Is there a gap in a qutrit chain with the moves 10 ↔ 20 and 12 ↔ 22?

Each site of an infinite chain has the states |0⟩, |1⟩, |2⟩, and H = Σhᵢ, where hᵢ acts on 2 consecutive sites as P₁ + P₂ + P₃, with orthogonal projectors on
P₁: |10⟩ − 2|20⟩
P₂: |12⟩ − |22⟩
P₃: the span of |02⟩, |11⟩, |21⟩
Bound Δ, the infimum of the positive spectrum over all finite defects and domain walls between zero-energy states.

All bounds are rounded outwards (lower ones down, upper ones up). The percentage width comes from the printed bounds.

The moves conserve the count N(1) + N(2). Up to period 3, the repeating pattern on which no term acts is 0.

Upper bounds. H maps a finite defect in such patterns only to other shapes and positions of it, and any positive level among these is at least Δ. A search of hundreds of defects for low levels gave these examples:
- …000 11 000…, …000 12 000…, …000 22 000… and …000 21 000… form a closed class, which stays in place. On it 10H = [[12,−4,0,0], [−4,13,−5,0], [0,−5,23,−4], [0,0,−4,22]]. Here the lowest level is at most 0.7608, a root of 10x³ − 50x² + 73x − 31.
- …000 101 000…, …000 201 000…, …000 102 000… and …000 202 000… form a closed class, which stays in place. On it 5H = [[2,−2,−2,0], [−2,10,0,−2], [−2,0,10,−2], [0,−2,−2,18]]. Here the lowest level is (10 − 4√5)/5 ≤ 0.2112.
- …000 1 000… and …000 2 000… form a closed class, which stays in place. On it 5H = [[1,−2], [−2,9]]. Here the lowest level is (5 − 2√5)/5 ≤ 0.105573.

On 3 sites, h₁+h₂ splits the strings on which it acts into connected classes:
002 (and 1 more with this spectrum): 1
010 020: [[1,−2], [−2,9]]/5, characteristic polynomial 5x² − 10x + 1, eigenvalues (5 − 2√5)/5, (5 + 2√5)/5
012 022: [[1,−1], [−1,3]]/2, characteristic polynomial 2x² − 4x + 1, eigenvalues (2 − √2)/2, (2 + √2)/2
021 (and 2 more with this spectrum): 2
100 200 (and 1 more with this spectrum): [[1,−2], [−2,4]]/5, eigenvalues 0, 1
102 202 (and 1 more with this spectrum): [[6,−2], [−2,9]]/5, eigenvalues 1, 2
110 120 210 220: [[12,−4,0,0], [−4,13,0,−5], [0,0,12,−4], [0,−5,−4,13]]/10, characteristic polynomial (x − 1)(x − 2)(5x² − 10x + 4), eigenvalues (5 − √5)/5, 1, (5 + √5)/5, 2
112 122 212 222: [[3,−1,0,0], [−1,2,0,−1], [0,0,3,−1], [0,−1,−1,2]]/2, characteristic polynomial (x − 1)(x − 2)(2x² − 4x + 1), eigenvalues (2 − √2)/2, 1, (2 + √2)/2, 2

A short certificate, checked exactly, is M = {h₁,h₂} + ΣᵢΣ_P aᵢ(P) Pᵢ ≥ 0, where h = ΣP:
projector | a₁, a₂ | 1 − Σa
P₁ | 0.01, 0.9 | 0.09
P₂ | −0.2, 1.11 | 0.09
P₃ | 0.9, 0.01 | 0.09
The anticommutators have total weight 1 at distance 1, as in H², and farther terms commute and have products ≥ 0. So the translates of M add up to at most H² − 0.09H, and Δ ≥ 0.09. On each class of connected states on which a term acts, M is
002 (and 1 more with this spectrum): 1/100
010 020: [[9,−38], [−38,161]]/50, characteristic polynomial 500x² − 1700x + 1, eigenvalues (85 − 38√5)/50, (85 + 38√5)/50
012 022: [[111,−211], [−211,491]]/200, characteristic polynomial 2000x² − 6020x + 499, eigenvalues 0.0853, 2.92
021 (and 2 more with this spectrum): 291/100
100 200 (and 1 more with this spectrum): [[1,−2], [−2,4]]/500, eigenvalues 0, 1/100
102 202: [[206,−402], [−402,809]]/500, eigenvalues 1/100, 101/50
110 120 210 220: [[74,−48,0,10], [−48,71,10,−35], [0,10,74,−48], [10,−35,−48,71]]/50, characteristic polynomial (125x² − 275x + 61)(125x² − 450x + 224), eigenvalues (55 − 19√5)/50, (45 − √905)/25, (55 + 19√5)/50, (45 + √905)/25
112 122 212 222: [[491,−261,0,50], [−261,191,50,−80], [0,50,491,−261], [50,−80,−261,191]]/200, characteristic polynomial (2000x² − 6020x + 499)(2000x² − 7620x + 1817), eigenvalues 0.0853, 0.256, 2.92, 3.55
121 221: [[91,−90], [−90,91]]/100, eigenvalues 1/100, 181/100

Lower bounds. Let εₘ be the least nonzero level of m consecutive terms with open ends. Terms more than 1 apart commute, so their products are ≥ 0, and ‖h‖ ≤ 1. Squaring the block and adding its translates, as Knabe did, then gives Δ ≥ (mεₘ − 1)/(m − 1), which no length below makes positive. Gosset and Mozgunov's weights j(m + 1 − j) on the terms give (75/77)(ε₈ − 1/15) at m = 8. More flexibly, a semidefinite program makes Σᵢⱼhᵢhⱼ/(m − |i − j|) − γΣhᵢ/m + Y⊗1 − 1⊗Y ≥ 0 on the block, where Y acts on the excited states of m − 1 terms, within each class of strings that they connect. Over all translates Y cancels and only distant products are missing, so H² ≥ γH and Δ ≥ γ.
m | largest matrix | εₘ ≥ | in the class of | Gosset–Mozgunov | unknowns in Y | γ | seconds
2 | 4 | 0.1055 | 010 | none | 5 | 0.105572 | 0.04
3 | 8 | 0.1055 | 0010 | none | – | not run | 0.02
4 | 16 | 0.1055 | 00010 | none | – | not run | 0.04
5 | 32 | 0.1055 | 000010 | none | – | not run | 0.1
6 | 64 | 0.1055 | 0000010 | none | – | not run | 0.2
7 | 128 | 0.1055 | 00000010 | 0.0221 | – | not run | 0.6
8 | 256 | 0.1055 | 000000010 | 0.0378 | – | not run | 2

What mattered at m = 2. Each version of that inequality is limited by a worst block state (uncertified), whose products at distance 0, 1, … add up to about the best γ, in units of its energy.
version | % of its energy in the leading parts of h | products by distance | γ
Y = 0 | P₁: 50, P₃: 50 | 1.000, −1.789 | none
full | P₁: 50, P₃: 50 | 1.000, −0.894 | 0.105572

So 0.105572 ≤ Δ ≤ 0.105573, a width of under 0.001% of the upper bound.